Freezing one spin at a time: a lower bound for a 12-site piece of the triangular lattice in the Hubbard model

The sites, with one orbital each, lie on a triangular grid:

 1   2   3   4   5
   6       7       8
     9      10  11  12

The 15 nearest-neighbour bonds are 1–2–3–4–5, 10–11–12, 1–6, 2–6, 3–7, 4–7, 5–8, 6–9, 7–10, 8–11 and 8–12. The Hamiltonian is H = −t Σ hᵢⱼ + U Σ nᵢ↑nᵢ↓, where hᵢⱼ = Σσ (c†ᵢσ cⱼσ + h.c.) hops along a bond. Here t = 1 and U = 3, so energies are in units of t.

We bound E₀, the lowest energy of this finite lattice model with 10 electrons, from below using only 12×12 matrices.

Bounds are rounded outwards (lower ones down, upper ones up), unless marked “about”. Gaps and percentages come from the printed numbers.

The one-electron levels are −2.6730, −2.3028, −1.8939, −1, −0.4326, 0, 0.6697, 1, 1.3028, 1.4542, 1.8755 and 2, so 10 free electrons close a shell below a gap of 0.4326. Minimizing the one-body part and the interaction separately gives about −16.60. From above, the best determinant found, which breaks spin symmetry with |n↑ − n↓| up to 0.82, gives −10.604 and a Lanczos vector of spin 0 over 627,264 determinants gives E₀ ≤ −11.783, a correlation energy of 1.179.

Every multiplet has a state with five electrons of each spin. Write H = H↑ + H↓, where H↑ has the up spins' one-body terms and half of the interaction. The down electrons don't move in H↑ (a Falicov–Kimball model), so its minimum is found by freezing them on five sites, raising those by 1.5, and filling the lowest five levels. H↓ has the same minimum. There are 792 patterns, in 438 symmetry classes, and all were bounded in interval arithmetic in 0.02 s. These are the lowest eight and the highest two. A bond is cut if just one of its ends holds a frozen electron.

frozen on | equivalent patterns | bonds cut | moving electrons there | energy ≥
{1, 3, 5, 7, 12} | 2 | 10 | 0.96 | −6.2918
{1, 3, 8, 10, 12} | 2 | 10 | 0.96 | −6.2871
{1, 3, 5, 6, 12} | 2 | 10 | 0.96 | −6.2657
{1, 2, 4, 9, 12} | 2 | 9 | 0.91 | −6.2484
{1, 4, 7, 9, 12} | 1 | 9 | 0.95 | −6.2354
{1, 2, 4, 8, 9} | 2 | 10 | 0.92 | −6.2351
{1, 2, 7, 8, 9} | 2 | 10 | 0.92 | −6.2350
{1, 4, 8, 9, 12} | 2 | 9 | 0.95 | −6.2293
{3, 5, 6, 9, 10} | 1 | 9 | 1.22 | −5.4581
{4, 5, 7, 9, 10} | 1 | 5 | 1.44 | −5.4552

With {1, 3, 5, 7, 12} frozen, the filled levels are −2.153, −1.978, −1.327, −0.583 and −0.251, and the next is 0.953. Before rounding, the filled levels add up to the table's first energy, so E₀ ≥ 2×(−6.2918) = −12.5836. That closes 83% of the distance from −16.60 to the upper bound and leaves 68% of the correlation energy.

Nothing yet makes the frozen and the moving electrons share one density, as the two spins do at Sᶻ = 0 in any multiplet. Adding Σ wᵢ(nᵢ↑ − nᵢ↓) to H↑ and subtracting it from H↓ leaves H unchanged, and keeps the halves mirror images. A moving electron now pays wᵢ and a frozen one −wᵢ. The table gives mean densities per spin and site for the pattern above, each rounded on its own, and tuned values of w, with w₁ = 0.

equivalent sites | frozen | moving | trial state | w
1 | 1 | 0.16 | 0.35 | 0
2 | 0 | 0.60 | 0.40 | 0.08
3 | 1 | 0.21 | 0.41 | 0.04
4, 7 | 1/2 | 0.43 | 0.42 | 0.1
5, 10 | 1/2 | 0.42 | 0.47 | 0.19
6 | 0 | 0.47 | 0.42 | 0.1
8, 11 | 0 | 0.51 | 0.40 | 0.1
9 | 0 | 0.70 | 0.47 | 0.09
12 | 1 | 0.15 | 0.37 | −0.02

lowest patterns now | bonds cut | filled levels' sum ≥ | Σw over the pattern | energy ≥
{1, 2, 7, 8, 9} | 10 | −5.7368 | 0.37 | −6.1068
{1, 5, 7, 8, 11} | 9 | −5.6150 | 0.49 | −6.1050
{1, 3, 5, 10, 12} | 11 | −5.7050 | 0.4 | −6.1050
{2, 3, 5, 10, 12} | 10 | −5.6246 | 0.48 | −6.1046
{1, 2, 4, 8, 9} | 10 | −5.7314 | 0.37 | −6.1014
{1, 3, 5, 8, 11} | 9 | −5.6669 | 0.43 | −6.0969

So E₀ ≥ 2×(−6.1068) = −12.2136, and the gap shrinks by 46%, to 37% of the correlation energy. For other U and electron numbers N the same steps give:

U | N | a lowest pattern at w = 0 | bonds cut | E₀ ≥ | with tuned w | E₀ ≤ (determinant)
−4 | 10 | {2, 4, 8, 9, 10} | 12 | −29.105 | −28.893 | −26.497
0.5 | 10 | {1, 3, 4, 8, 12} | 9 | −15.753 | −15.611 | −15.534
2 | 10 | {1, 3, 5, 7, 12} | 10 | −13.648 | −13.328 | −12.447
4 | 10 | {1, 3, 5, 7, 12} | 10 | −11.719 | −11.321 | −9.002
8 | 10 | {1, 2, 4, 9, 12} | 9 | −9.663 | −9.271 | −6.008
16 | 10 | {1, 4, 5, 9, 12} | 8 | −8.184 | −7.804 | −4.569
3 | 4 | {5, 9} | 3 | −9.717 | −9.450 | −8.864
3 | 6 | {5, 9, 10} | 5 | −13.204 | −11.994 | −11.225
3 | 8 | {1, 3, 9, 12} | 8 | −13.782 | −12.984 | −11.749
3 | 12 | {2, 4, 6, 7, 8, 11} | 12 | −10.628 | −9.797 | −7.655
3 | 14 | {3, 4, 6, 7, 8, 11, 12} | 8 | −6.276 | −5.328 | −3.364
3 | 16 | {2, 3, 4, 5, 7, 8, 10, 11} | 4 | 0.348 | 0.737 | 2.454